Freezing one spin at a time: a lower bound for a 12-site piece of the triangular lattice in the Hubbard model

The sites, with one orbital each, lie on a triangular grid:

   1               2
 3   4   5   6   7
       8       9  10
        11  12

The 16 nearest-neighbour bonds are 3–4–5–6–7, 9–10, 11–12, 1–3, 1–4, 2–7, 4–8, 5–8, 6–9, 7–9, 7–10, 8–11 and 9–12. The Hamiltonian is H = −t Σ hᵢⱼ + U Σ nᵢ↑nᵢ↓, where hᵢⱼ = Σσ (c†ᵢσ cⱼσ + h.c.) hops along a bond. Here t = 1 and U = 4, so energies are in units of t.

We bound E₀, the lowest energy of this finite lattice model with 10 electrons, from below using only 12×12 matrices.

Bounds are rounded outwards (lower ones down, upper ones up), unless marked “about”. Gaps and percentages come from the printed numbers.

The one-electron levels are −2.980, −2.547, −1.417, −1.034, −0.428, −0.041, 0.675, 1, 1.216, 1.580, 1.839 and 2.135, so 10 free electrons close a shell below a gap of 0.387. Minimizing the one-body part and the interaction separately gives about −16.81. From above, the best determinant found, with Sᶻ = 1, gives −9.630 and a Lanczos vector of spin 1 over 627,264 determinants gives E₀ ≤ −11.148, a correlation energy of 1.518.

Every multiplet has a state with five electrons of each spin. Write H = H↑ + H↓, where H↑ has the up spins' one-body terms and half of the interaction. The down electrons don't move in H↑ (a Falicov–Kimball model), so its minimum is found by freezing them on five sites, raising those by 2, and filling the lowest five levels. H↓ has the same minimum. There are 792 patterns, in 582 symmetry classes, and all were bounded in interval arithmetic in 0.03 s. These are the lowest eight and the highest two. A bond is cut if just one of its ends holds a frozen electron.

frozen on | equivalent patterns | bonds cut | moving electrons there | energy ≥
{1, 6, 8, 10, 12} | 2 | 12 | 0.75 | −5.9998
{1, 4, 6, 10, 12} | 2 | 11 | 0.79 | −5.9662
{1, 4, 6, 8, 10} | 2 | 10 | 0.83 | −5.9474
{1, 2, 4, 6, 10} | 2 | 10 | 0.73 | −5.9298
{1, 6, 7, 10, 12} | 2 | 9 | 0.79 | −5.9230
{4, 6, 8, 10, 12} | 1 | 12 | 0.82 | −5.9141
{1, 6, 7, 8, 10} | 2 | 10 | 0.82 | −5.9116
{1, 2, 6, 8, 10} | 2 | 11 | 0.70 | −5.9019
{2, 7, 10, 11, 12} | 1 | 5 | not unique | −4.9280
{5, 6, 9, 11, 12} | 1 | 6 | 1.15 | −4.9220

With {1, 6, 8, 10, 12} frozen, the filled levels are −2.421, −2.098, −0.805, −0.427 and −0.250, and the next is 1.173. Before rounding, the filled levels add up to the table's first energy, so E₀ ≥ 2×(−5.9998) = −11.9996. That closes 85% of the distance from −16.81 to the upper bound and leaves 56% of the correlation energy.

Nothing yet makes the frozen and the moving electrons share one density, as the two spins do at Sᶻ = 0 in any multiplet. Adding Σ wᵢ(nᵢ↑ − nᵢ↓) to H↑ and subtracting it from H↓ leaves H unchanged, and keeps the halves mirror images. A moving electron now pays wᵢ and a frozen one −wᵢ. The table gives mean densities per spin and site for the pattern above, each rounded on its own, and tuned values of w, with w₁ = 0.

equivalent sites | frozen | moving | trial state | w
1, 3 | 1/2 | 0.36 | 0.41 | 0
2 | 0 | 0.72 | 0.46 | −0.1
4 | 0 | 0.44 | 0.37 | 0.07
5 | 0 | 0.66 | 0.42 | 0.07
6 | 1 | 0.16 | 0.43 | −0.01
7 | 0 | 0.46 | 0.36 | 0.04
8 | 1 | 0.19 | 0.42 | 0.05
9 | 0 | 0.59 | 0.37 | 0.06
10 | 1 | 0.10 | 0.44 | −0.11
11 | 0 | 0.79 | 0.46 | 0.05
12 | 1 | 0.17 | 0.46 | 0.03

lowest patterns now | bonds cut | filled levels' sum ≥ | Σw over the pattern | energy ≥
{1, 2, 5, 7, 9} | 10 | −5.8006 | 0.07 | −5.8706
{1, 2, 5, 7, 11} | 10 | −5.8101 | 0.06 | −5.8701
{2, 4, 5, 7, 11} | 10 | −5.7357 | 0.13 | −5.8657
{1, 2, 5, 9, 11} | 12 | −5.7852 | 0.08 | −5.8652
{1, 6, 8, 10, 12} | 12 | −5.9031 | −0.04 | −5.8631
{1, 5, 9, 10, 11} | 11 | −5.7929 | 0.07 | −5.8629

So E₀ ≥ 2×(−5.8706) = −11.7412, and the gap shrinks by 30%, to 39% of the correlation energy. For other U and electron numbers N the same steps give:

U | N | a lowest pattern at w = 0 | bonds cut | E₀ ≥ | with tuned w | E₀ ≤ (determinant)
−4 | 10 | {1, 2, 5, 9, 11} | 12 | −29.369 | −29.064 | −26.802
0.5 | 10 | {1, 3, 4, 6, 10} | 7 | −15.979 | −15.806 | −15.722
2 | 10 | {1, 4, 6, 8, 10} | 10 | −13.903 | −13.625 | −12.726
8 | 10 | {1, 6, 8, 10, 12} | 12 | −9.902 | −9.651 | −6.660
16 | 10 | {1, 2, 5, 6, 10} | 9 | −8.405 | −8.085 | −4.851
4 | 4 | {2, 11} | 3 | −10.893 | −9.983 | −9.370
4 | 6 | {2, 11, 12} | 3 | −13.142 | −12.181 | −10.917
4 | 8 | {1, 2, 6, 10} | 8 | −13.519 | −12.684 | −10.813
4 | 12 | {1, 4, 5, 7, 9, 11} | 13 | −9.601 | −8.736 | −6.159
4 | 14 | {1, 3, 4, 5, 7, 8, 9} | 8 | −4.048 | −2.694 | −0.419
4 | 16 | {4, 5, 6, 7, 8, 9, 10, 12} | 5 | 3.816 | 4.905 | 6.887